The first gap of a non-separable two-dimensional optical lattice, without searching the zone

An atom in the infinite continuum has H = −(∂x² + ∂y²) + V, of period 2π in each coordinate, with

V = −0.5 C₁ − 0.6 C₂ − 0.8 C₃ − 0.2 C₄ + 0.5 C₅
C₁ = cos x
C₂ = cos y
C₃ = cos 2x
C₄ = cos x cos y
C₅ = cos 3x cos y

All quantities are dimensionless, and Eₙ(k) is the nth Bloch level. Bound Δ = min E₂(k) − max E₁(k).

Bounds are rounded outwards (lower ones down, upper ones up). Percentages and bounds on Δ come from the printed numbers.

First compare with separable potentials. For factors in [−1, 1], a product falls short of 1 by at most the sum of their shortfalls, and is at most the mean of their squares. Both bounds are exact at the origin:

−1 + cos x + cos y ≤ C₄ ≤ 1/2 + (1/4) cos 2x + (1/4) cos 2y
−1 + cos 3x + cos y ≤ C₅ ≤ 1/2 + (1/4) cos 6x + (1/4) cos 2y
V ≥ V₋ = −0.6 − 0.5 cos x − 0.85 cos 2x + 0.5 cos 3x − 0.1 cos y − 0.05 cos 2y
V ≤ V₊ = 0.45 − 0.7 cos x − 0.8 cos 2x + 0.125 cos 6x − 0.8 cos y + 0.125 cos 2y

Their bands are sums of one-dimensional bands, whose edges are periodic or antiperiodic levels. Leaving out the constants:

axis | V₋: band 1 starts above | V₋: band 2 starts above | V₊: band 1 ends below
x | −0.241 | 0.402 | −0.355
y | −0.006 | 0.299 | −0.196

So E₁ ≤ 0.45 − 0.355 − 0.196 = −0.101 and, exciting along y, E₂ ≥ −0.6 − 0.241 + 0.299 = −0.542. These bounds overlap, so they don't decide whether there is a gap.

Next put walls at x, y = ±π. Every Bloch state is allowed by free (Neumann) walls, and every state within hard (Dirichlet) walls obeys any Bloch condition. So at all k, E₂ is at least the second free level N₂, and E₁ at most the first hard level D₁. The box's states separate by parity. Term by term V ≥ −(0.5×1 + 0.6×1 + 0.8×1 + 0.2×1 + 0.5×1) = −2.6, and subdividing the cell proves V ≥ v = −1.63.

The factor cosⁿ(x/2) vanishes on the walls, and has ⟨−∂x²⟩ = n²/(8n − 4) and ⟨cos hx⟩ = n!²/[(n − h)!(n + h)!]. The product with n = 3 and 2 has kinetic energy 9/20 + 1/3, and ⟨C₁⟩ = 3/4, ⟨C₂⟩ = 2/3, ⟨C₃⟩ = 3/10, ⟨C₄⟩ = 1/2 and ⟨C₅⟩ = 1/30. So D₁ ≤ −0.315.

N₂ is the least of the second all-even free level and the other parities' lowest ones. To see how one is bounded, take the lowest that is odd only in y.

function | kinetic energy t | mean square
f₁ = sin(y/2) | 0.25 | 1/2
f₂ = cos x sin(y/2) | 1.25 | 1/4
f₃ = sin(3y/2) | 2.25 | 1/2
f₄ = cos x sin(3y/2) | 3.25 | 1/4
f₅ = cos 2x sin(y/2) | 4.25 | 1/4
f₆ = cos 2x sin(3y/2) | 6.25 | 1/4
f₇ = cos 3x sin(y/2) | 9.25 | 1/4
f₈ = cos 3x sin(3y/2) | 11.25 | 1/4
f₉ = cos 4x sin(y/2) | 16.25 | 1/4
f₁₀ = cos 4x sin(3y/2) | 18.25 | 1/4

C₁f₁ = f₂
C₂f₁ = −(1/2) f₁ + (1/2) f₃
C₃f₁ = f₅
C₄f₁ = −(1/2) f₂ + (1/2) f₄
C₅f₁ = −(1/2) f₇ + (1/2) f₈
Vf₁ = 0.3 f₁ − 0.4 f₂ − 0.3 f₃ − 0.1 f₄ − 0.8 f₅ − 0.25 f₇ + 0.25 f₈
C₁f₂ = (1/2) f₁ + (1/2) f₅
C₂f₂ = −(1/2) f₂ + (1/2) f₄
C₃f₂ = (1/2) f₂ + (1/2) f₇
C₄f₂ = −(1/4) f₁ + (1/4) f₃ − (1/4) f₅ + (1/4) f₆
C₅f₂ = −(1/4) f₅ + (1/4) f₆ − (1/4) f₉ + (1/4) f₁₀
Vf₂ = −0.2 f₁ − 0.1 f₂ − 0.05 f₃ − 0.3 f₄ − 0.325 f₅ + 0.075 f₆ − 0.4 f₇ − 0.125 f₉ + 0.125 f₁₀

Orthogonal to f₁ and f₂, H ≥ t + v ≥ 2.25 − 1.63 = 0.62. So E = 0.06 is a lower bound if the Schur complement of H − E on f₁ and f₂ is nonnegative. Each other function lowers that by at most the product of its couplings over t + v − E, which leaves 1/2 × [[a, b], [b, c]], with
a = 0.49 − 0.09/0.56 − 0.005/1.56 − 0.32/2.56 − 0.03125/7.56 − 0.03125/9.56 ≥ 0.193
c = 0.545 − 0.0025/0.56 − 0.045/1.56 − 0.0528125/2.56 − 0.0028125/4.56 − 0.08/7.56 − 0.0078125/14.56 − 0.0078125/16.56 ≥ 0.478
|b| = |−0.2 − 0.015/0.56 − 0.015/1.56 − 0.13/2.56 − 0.05/7.56| ≤ 0.294
As a > 0 and ac ≥ b², this level is at least 0.06. That is above the −0.542 from V₋.

In large bases of sines and cosines, Ritz's method and a Schur complement, with V ≥ −1.63 on the omitted functions, give:

walls | first function | its energy | lowest level | second level
free | 1 | 0 | [−0.461, −0.460] | [0.623, 0.624]
free | sin(y/2) | 0.55 | [0.25709, 0.25710] | –
free | sin(x/2) | 0.5 | [0.331, 0.332] | –
free | sin(x/2) sin(y/2) | 1 | [0.927, 0.928] | –
hard | cos(x/2) cos(y/2) | −0.1 | [−0.35954, −0.35953] | –

So N₂ ≥ 0.25709, from the sin(y/2) level, D₁ ≤ −0.35953, and Δ ≥ 0.61662. Conversely, E₂ ≤ 0.25710 at k = (0, 1/2) and E₁ ≥ −0.35954 at (1/2, 1/2), so Δ ≤ 0.61664. Reflected in the walls, a box's states are Bloch states, and here the walls lose nothing within the precision. Smaller bases, with at least one function for each level, fall short of that upper bound on Δ as follows.

kinetic energy up to | free functions | N₂ ≥ | D₁ ≤ | Δ ≥ | relative shortfall | time
1 | 6 | −0.52 | −0.09 | −0.43 | 170% | 20 ms
2.5 | 13 | 0.16 | −0.33 | 0.49 | 21% | 45 ms
5 | 22 | 0.252 | −0.342 | 0.594 | 3.7% | 18 ms
10 | 39 | 0.2568 | −0.3586 | 0.6154 | 0.20% | 15 ms
20 | 71 | 0.25708 | −0.35945 | 0.61653 | 0.018% | 10 ms
40 | 139 | 0.25709 | −0.35953 | 0.61662 | 0.0032% | 16 ms

Moving one pair of walls to 0 and 2π gives N₂ ≥ −0.417 and D₁ ≤ 0.413 for x; N₂ ≥ −0.402 and D₁ ≤ 0.314 for y. Each of these fails to separate the bands.